Five particles with a Gaussian well: the lowest level of each permutation symmetry

Five particles of equal mass move in the three-dimensional continuum at zero total momentum, with H = Σpᵢ²/2m + Σv(rᵢⱼ) over 10 pairs and v(r) = −20 exp(−r²). Units are ħ = m = 1. Functions of their positions are sorted by Young diagrams, from the symmetric [5] to the antisymmetric [1,1,1,1,1]. Bound the bottom E of the spectrum for each diagram. Which orderings follow?

Bounds and ranges are rounded outwards (lower ends down, upper ends up). Gaps come from the printed numbers.

Pairs. At zero total momentum H is the sum over pairs of ap² + v with a = 2/5 (Hall–Post), so an even pair is above that operator's lowest even level, and an odd pair above its lowest odd one (0 if there is none). These are at least −12.29 and −7.73. On average, even pairs outnumber odd ones by the diagram's content, Σ(column − row).
Stars. H is also half the sum, over each choice of a central particle, of the others moving independently around it in ap² + v with a = 1/4 (Lévy-Leblond). They must fill its levels as if each column of the diagram were one kind of fermion. Let Fₙ be the sum of the lowest n states; labels such as 1p count the levels within a partial wave. A column of length n then contributes [(5 − n)Fₙ + nFₙ₋₁]/2. The lowest states are at or above −13.78 (1s) and −9.97 (1p ×3).
diagram | content | even, odd pairs | pairs: E ≥
[5] | 10 | 10, 0 | −122.9
[4,1] | 5 | 7.5, 2.5 | −111.5
[3,2] | 2 | 6, 4 | −104.7
[3,1,1] | 0 | 5, 5 | −100.1
[2,2,1] | −2 | 4, 6 | −95.6
[2,1,1,1] | −5 | 2.5, 7.5 | −88.7
[1,1,1,1,1] | −10 | 0, 10 | −77.3
Stars beat pairs for none of these; for [1,1,1,1,1] they give 2.5 F₄ ≥ −109.3.

Upper bounds come from one determinant for each column, a product that has exactly that symmetry because the columns fill nested sets of oscillator orbitals, the lowest being exp(−r²/2s), filled in the order x, y, z, xx, xy, xz, yy, …. With Q quanta, their internal kinetic energy is (Q + 6)/2s, and their potential energy is a sum of Talmi integrals Iₖ, the means of v in the densities r²ᵏ exp(−r²/2s). As v is concave in r², any tangent α + λr² lies above it, and that solvable problem bounds E from the same side (envelope theory). The gap to the best lower bound is relative to the size of the lower bound.
diagram | Q | ⟨V⟩ | s | E ≤ | envelope: E ≤ | gap
[5] | 0 | 10I₀ | 0.0863 | −122.7 | −119.8 | 0.16%
[4,1] | 1 | (15/2)I₀ + (5/2)I₁ | 0.0893 | −111.1 | −107.4 | 0.36%
[3,2] | 2 | (23/4)I₀ + (7/2)I₁ + (3/4)I₂ | 0.0925 | −99.9 | −95.3 | 4.6%
[3,1,1] | 2 | 5I₀ + 5I₁ | 0.0919 | −99.6 | −95.3 | 0.50%
[2,2,1] | 3 | (7/2)I₀ + (11/2)I₁ + I₂ | 0.0949 | −88.6 | −83.4 | 7.3%
[2,1,1,1] | 3 | (5/2)I₀ + (15/2)I₁ | 0.0942 | −88.2 | −83.4 | 0.56%
[1,1,1,1,1] | 5 | (81/8)I₁ − (11/4)I₂ + (21/8)I₃ | 0.102 | −67.4 | −60.8 | 13%

What follows. The bounds order 19 of the 21 pairs of diagrams, through chains of these steps: [5] is below [4,1]; [4,1] is below [3,2] and [3,1,1]; [3,2] and [3,1,1] are below [2,2,1] and [2,1,1,1]; [2,2,1] and [2,1,1,1] are below [1,1,1,1,1]. The step from [5] to [4,1] costs between 11.20 and 11.80.